The valence population of V in quintet VH from energy bounds alone

VH has a bond of 1.69 Å, with z pointing from V to H. Ĥ is the Coulomb Hamiltonian of 6 electrons (18 more are frozen) in 7 orbitals: 6σ² 1δ¹ 7σ¹ 3π² of Hartree–Fock (ROHF) in def2-TZVP, and the 2 virtual combinations closest to the MINAO space. Its rounded integrals define a finite-basis problem, not the continuum one. Energies are in mEh, with totals counted from E(ROHF) = −943.431 Eh. The spin-averaged Fock levels are 6σ −377 (74% on H), 1δ −89/224, 7σ −88 (90% on V), 3π −79 (100% on V) and 8σ 280 (87% on V). Percentages are uncertified weights of orbitals on atoms and, below, of vectors in excitations i → a of the ROHF determinant (only the largest are listed).

ψ is the lowest of 35 ⁵A₂ states (in C₂v), and A is the valence population of V, the number of electrons in its atomic orbitals. Operators are projected on these states. Atomic orbitals are the valence MINAO functions, projected on the active orbitals and Löwdin-orthogonalized. Enclose ⟨A⟩ in ψ from the concavity of the lowest energy of Ĥ + λA, using a sharp floor under the second level and these trial states, found anew at each λ in fixed orbitals: Ritz vectors in the Hartree–Fock determinant's Krylov spaces. Bounds are rounded outwards. Widths are taken from the printed bounds; other table entries, intermediate steps and diagnostics use unrounded values.

As exceptions, the worked example's bounds on ⟨A⟩, its δ, each λ* and ratios quoted in the text come from the printed numbers. The Ritz bound U is rounded up, and Temple's L down.

Shell by shell, ROHF gives 2×0.238 (6σ) + 1.000 (1δ) + 0.889 (7σ) + 2×1.000 (3π) ≈ 4.36. A's spectrum lies between A₋ = 4 and A₊ = 6. With ψ as a trial state, the lowest ⁵A₂ level of Ĥ + λ(A − 4.36) obeys E₀(λ) ≤ E₀(0) + λ(⟨A⟩ − 4.36). So ⟨A⟩ is enclosed by a Ritz bound U ≥ E₀(0) and Temple's L = E − σ²/(β − E) ≤ E₀(±λ), where E and σ are a trial state's mean energy and spread. β is the second level (at λ = 0, 86% 3π² → 1δ 8σ) rounded down, and is proved by an untimed Cholesky factorization after lifting the lowest state. λ is in mEh.

Krylov 4 (4 functions) has U = −3.3788. At λ = 10, L = −3.10720 − 1.9640²/(61 + 3.10720) ≈ −3.1674, so ⟨A⟩ ≥ 4.36 + (−3.1674 + 3.3788)/10 ≈ 4.381. At λ = −10, L = −3.84512 − 2.4895²/(63 + 3.84512) ≈ −3.9379, so ⟨A⟩ ≤ 4.36 + (−3.3788 + 3.9379)/10 ≈ 4.416.
λ | E | σ | β | L | ⟨A⟩
−50 | −7.8321 | 5.50 | 65 | −8.2481 | ≤ 4.458
−20 | −4.5147 | 3.06 | 64 | −4.6512 | ≤ 4.424
−10 | −3.8451 | 2.49 | 63 | −3.9379 | ≤ 4.416
−5 | −3.5871 | 2.27 | 63 | −3.6647 | ≤ 4.418
−2 | −3.4563 | 2.17 | 62 | −3.5281 | ≤ 4.435
0 | −3.3789 | 2.11 | 62 | −3.4469 | –
2 | −3.3093 | 2.06 | 62 | −3.3742 | ≥ 4.362
5 | −3.2193 | 2.00 | 62 | −3.2809 | ≥ 4.379
10 | −3.1072 | 1.96 | 61 | −3.1674 | ≥ 4.381
20 | −3.0213 | 2.07 | 60 | −3.0896 | ≥ 4.374
50 | −3.7938 | 3.32 | 56 | −3.9779 | ≥ 4.348

Summed over excited states, the uncertified curvature −E₀″(0) is χ = 2×0.154²/166 (96% 7σ → 8σ) + 2×0.209²/208 (94% 6σ → 7σ) + 2×0.274²/297 (91% 6σ → 8σ) + 2×0.268²/381 (84% 6σ → 8σ) + … ≈ 0.00199. If the uncertainty δ = U − L(0) = 0.0681 and χ stayed constant, ±λ would give a width of 2δ/λ + χλ, which is least, 0.033, at λ* = √(0.1362/0.00199) ≈ 8.3. Of the actual 0.035, rounding aside, about 57% comes from curvature, 35% from the errors of L and the rest from the error of U. Upper bounds E cannot replace L: doing so at λ = ±0.2 would claim [4.39655, 4.39694], and miss the true 4.39739.

For each trial space, trying round λ in a range set by λ*, the excitation gap and A's spread, and with the width in units of 0.0327, the distance from ROHF's 4.3647 to the uncertified true 4.3974:
trial | dimension | ms each | δ | λ* | best λ tried | lower | upper | width
ROHF | 1 | <0.1 | 41 | 200 | 50, −100 | A₋ | 5.3 | 40
Krylov 2 | 2 | 0.1 | 4.5 | 67 | ±50 | 4.23 | 4.74 | 16
Krylov 4 | 4 | 0.2 | 0.068 | 8.3 | ±10 | 4.381 | 4.416 | 1.1
Krylov 6 | 6 | 0.3 | 0.024 | 4.9 | ±5 | 4.388 | 4.408 | 0.61
Krylov 8 | 8 | 0.4 | 0.00014 | 0.38 | ±0.5 | 4.3966 | 4.3982 | 0.049

From Krylov 4 to Krylov 8, δ shrinks 490-fold and the width 22-fold. The ROHF value, 4.36471, is first excluded by Krylov 4, and Krylov 8 proves that correlation in this space raises ⟨A⟩ by 0.0318 to 0.0335. The net charge on V, 5 − ⟨A⟩, lies in [0.6018, 0.6034]. Of the uncertified shift, 0.0327, changes of occupation (chiefly 6σ −0.009 and 8σ +0.009) supply 0.0058. The other 0.0269 is off-diagonal, A_pq times the density matrix, with its largest terms from 6σ–8σ (2×0.311×0.0379 ≈ 0.024) and 7σ–8σ (2×0.119×0.0163 ≈ 0.0039).

Varying V–H, with new orbitals but λ kept near its best value above, Krylov 8 gives:
V–H | ROHF value | β − U | δ | λ | lower | upper
1.50 Å | 4.448 | 92 | 9.3×10⁻⁵ | ±0.2 | 4.4911 | 4.4926
1.69 Å | 4.365 | 65 | 0.00014 | ±0.5 | 4.3966 | 4.3982
1.90 Å | 4.313 | 48 | 0.00042 | ±0.5 | 4.3354 | 4.3382
2.00 Å | 4.297 | 43 | 0.00062 | ±1 | 4.3163 | 4.3197

So ⟨A⟩ falls at each step from 1.50 Å to 2.00 Å.